A two-electron GaAs quantum dot in a magnetic field

Two electrons move in a continuous plane with ħω₀ = 3 meV of parabolic confinement and a perpendicular field of 2 T. GaAs is modelled by one band with m* = 0.067, dielectric constant 12.4 and |g*| = 0.44, taking 1 hartree = 27211.4 meV and μ_B = 0.057884 meV/T as exact. Is the ground state a singlet or a triplet?

Bounds on ε, on energies and on the fields at which levels change order are rounded outwards (lower ones down, upper ones up). Percentages come from the printed bounds.

In meV, ½ħω_c = 0.057884 × 2/0.067 = 1.72788, ħω = √(3² + 1.72788²) = 3.46202, and the effective hartree is 27211.4 × 0.067/12.4² = 11.8572. So the relative motion is p² + r²/4 + λ/r with λ = √(11.8572/3.46202) = 1.85066. If λ/r raises its lowest level of angular momentum m by ε, the energy is 3.46202(2 + m + ε) − 1.72788m, less 0.44 × 0.057884 × 2 = 0.050938 for the triplets of odd m. Only m ≥ 0 can win.

In the free state, Bazley gives ε ≥ min(λ/⟨r⟩, 2), and first order ε ≤ λ⟨r⟩/(2m + 1). The tangent 1/r ≥ 3/2a − r²/2a³ leaves an oscillator.
m | ⟨r⟩ | Bazley | a | tangent | first order
0 | √(π/2) | 1.476 | 1.8 | 1.5422 + 1(√0.3653 − 1), so 1.146 | 2.320
1 | (3/2)√(π/2) | 0.984 | 2.2 | 1.2618 + 2(√0.6524 − 1), so 0.877 | 1.160
2 | (15/8)√(π/2) | 0.787 | 2.6 | 1.0677 + 3(√0.7894 − 1), so 0.733 | 0.870

Now let f be that state times n powers of r. Rayleigh–Ritz gives upper bounds, and the inner projection λ/r ≥ λ|g⟩⟨g|r|g⟩⁻¹⟨g|, on the functions g = (free Hamiltonian − energy)f, gives lower ones.
m | at λ = 0 | simple bounds | n = 8
0 | 6.924 | [12.033, 14.956] | [12.54232, 12.54233]
1 | 8.607 | [12.013, 12.624] | [12.28775, 12.28776]
2 | 10.392 | [13.116, 13.405] | [13.28093, 13.28094]
The tangent at a = 2.9 puts m = 3 above 14.295 even with the Zeeman term, and rises by about 1.5 for each further m. So the ground state is the m = 1 triplet, with the m = 0 singlet 0.25456 to 0.25458 meV higher. Of the listed m, the simple bounds would leave m = 0 and 1 open.

The first five m have these energies at other fields, where a higher m may lie lower.
B (T) | ħω | λ | m = 0 | m = 1 | m = 2 | m = 3 | m = 4
0 | √(9 + 0²) = 3.000 | 1.988 | [11.138, 11.139] | [12.406, 12.407] | [14.681, 14.682] | [17.273, 17.274] | [20.006, 20.007]
0.5 | √(9 + 0.4320²) = 3.031 | 1.978 | [11.233, 11.234] | [12.073, 12.074] | [13.955, 13.956] | [16.131, 16.132] | [18.474, 18.475]
1 | √(9 + 0.8639²) = 3.122 | 1.949 | [11.511, 11.512] | [11.957, 11.958] | [13.497, 13.498] | [15.312, 15.313] | [17.323, 17.324]
3 | √(9 + 2.592²) = 3.965 | 1.729 | [14.039, 14.040] | [13.184, 13.185] | [13.773, 13.774] | [14.593, 14.594] | [15.731, 15.732]
4 | √(9 + 3.456²) = 4.576 | 1.610 | [15.829, 15.830] | [14.446, 14.447] | [14.731, 14.732] | [15.234, 15.235] | [16.121, 16.122]
6 | √(9 + 5.184²) = 5.989 | 1.407 | [19.849, 19.850] | [17.565, 17.566] | [17.425, 17.426] | [17.479, 17.480] | [18.050, 18.051]

These selected pairs of levels provably change order:
m | n | between (T) | width/upper end | time
0 and 1 | 2 | 1.56 and 1.67 | 6.6% | 0.25 s
0 and 1 | 3 | 1.61739 and 1.61807 | 0.042% | 0.25 s
0 and 1 | 4 | 1.61754 and 1.61757 | 0.0019% | 0.24 s
0 and 1 | 6 | 1.61754 and 1.61755 | 0.00062% | 0.21 s
1 and 3 | 8 | 5.76120 and 5.76121 | 0.00017% | 0.26 s
1 and 2 | 8 | 5.23950 and 5.23951 | 0.00019% | 0.24 s